Relaxation rate of a birth–death process with saturable gain

A count n = 0, 1, 2, … rises by one at rate b(n) = 16(n + 1)/(n + 2) (saturable gain) and falls by one at rate d(n) = 0.1n(n − 1) + 3n²/(n² + 36) (pairwise competition + sigmoidal predation). Bound the generator's gap Δ, with no cut-off on n.

Bounds are rounded outwards (lower ones down, upper ones up), and the constant B in Hardy's inequality is rounded up. Percentages come from the printed bounds.

For any observable f, the differences f(n+1) − f(n) decay under a tridiagonal matrix whose row n is −d(n), a(n) = b(n) + d(n+1), −b(n+1). Constants drop out, so its lowest level is Δ. A positive trial vector with successive ratios v(n) gives Chen's Barta-type bound Δ ≥ inf κ(n), κ = a(n) − d(n)/v(n−1) − b(n+1)v(n).
With v = 1, κ = (n⁷ + 7n⁶ + 89n⁵ + 369n⁴ + 3050n³ + 7192n² + 11412n − 103320)/[5(n + 2)(n + 3)(n² + 36)(n² + 2n + 37)], and runs −2.59, −0.914, −0.1, 76/195, 0.725, 0.985, …. Its least value is at n = 0, and gives no bound.

From π(n+1)/π(n) = b(n)/d(n+1), the equilibrium π runs 9.8×10⁻⁹, 9.6×10⁻⁷, 0.000021, 0.00021, 0.0012, 0.0051, 0.016, 0.037, 0.070, 0.11, 0.14, 0.15, 0.15, 0.12, 0.087, 0.055, 0.031, 0.016, 0.0072, 0.0030, …, with median 11. Hardy's inequality gives Δ ≥ 1/(4B), where B is the largest product of a tail's probability and the resistance Σ1/(πb) between it and the median. From the unrounded π, the largest on each side are 0.129 × 2.12 for n ≤ 8 and 0.201 × 1.45 for n ≥ 14. So Δ ≥ 1/(4 × 0.292) ≥ 0.856.

To force κ ≥ x, take p(n) = b(n+1)v(n) from the pivots p(n) = a(n) − x − b(n)d(n)/p(n−1). Long values of b, d and a are shown to five digits, but used unrounded:
n | b | d | a | p at x = 2.16, rounded down | at 2.17, up
0 | 8 | 0 | 299/37 | 5.921 | 5.9111
1 | 32/3 | 3/37 | 67/6 | 8.8605 | 8.8504
2 | 12 | 0.5 | 13.2 | 10.362 | 10.353
3 | 12.8 | 1.2 | 194/13 | 11.28 | 11.27
4 | 40/3 | 138/65 | 3031/183 | 11.893 | 11.882
5 | 96/7 | 197/61 | 255/14 | 12.33 | 12.317
6 | 14 | 4.5 | 1694/85 | 12.659 | 12.645
7 | 128/9 | 504/85 | 4892/225 | 12.92 | 12.904
8 | 14.4 | 7.52 | 1539/65 | 13.135 | 13.116
9 | 160/11 | 603/65 | 9631/374 | 13.318 | 13.294
10 | 44/3 | 381/34 | 27.979 | 13.478 | 13.446
11 | 192/13 | 2090/157 | 1974/65 | 13.621 | 13.578
12 | 104/7 | 15.6 | 9451/287 | 13.754 | 13.691
13 | 224/15 | 741/41 | 35.668 | 13.884 | 13.785
14 | 15 | 6013/290 | 1119/29 | 14.025 | 13.855
15 | 256/17 | 684/29 | 41.689 | 14.204 | 13.884
16 | 136/9 | 1944/73 | 44.979 | 14.487 | 13.826
17 | 288/19 | 9707/325 | 9207/190 | 15.047 | 13.543
18 | 15.2 | 33.3 | 52.128 | 16.329 | 12.584
19 | 320/21 | 36.928 | 55.990 | – | 9.104
20 | 168/11 | 4442/109 | 60.046 | – | −10.489
As p(18) ≥ b(19), continue with v = 1. Then κ(19 + j) − 2.16 ≥ (5j⁷ + 646j⁶ + 35806j⁵ + 1100844j⁴ + 20207593j³ + 220439082j² + 1313677232j + 3258120464)/[25(j + 22)(j + 21)(j² + 38j + 397)(j² + 40j + 436)] ≥ 0, so Δ ≥ 2.16. The pivot −10.489 shows that a finite block has a level at or below 2.17, so Δ ≤ 2.17.

The same two tests, with x optimized:
pivots kept | tail v | Δ ≥ | Δ ≤ | width over the best upper bound | seconds
4 | 1 | 0.340 | 7.62 | 336% | 0.4
7 | 1 | 1.11 | 6.11 | 231% | 0.4
11 | 1 | 1.75 | 3.67 | 89% | 0.4
14 | 1 | 2.04 | 2.66 | 29% | 0.4
18 | 1 | 2.1594 | 2.210 | 2.3% | 0.4
21 | 1 | 2.16564 | 2.1685 | 0.13% | 0.4
25 | 1 | 2.16590 | 2.16593 | 0.0014% | 0.4

So 2.16590 ≤ Δ ≤ 2.16593, a width of 0.0014% of the upper bound. Hardy reaches 40% of that bound. The test function n has ⟨b⟩/Var n ≈ 14.8/6.63, about 1.03 times that bound (uncertified).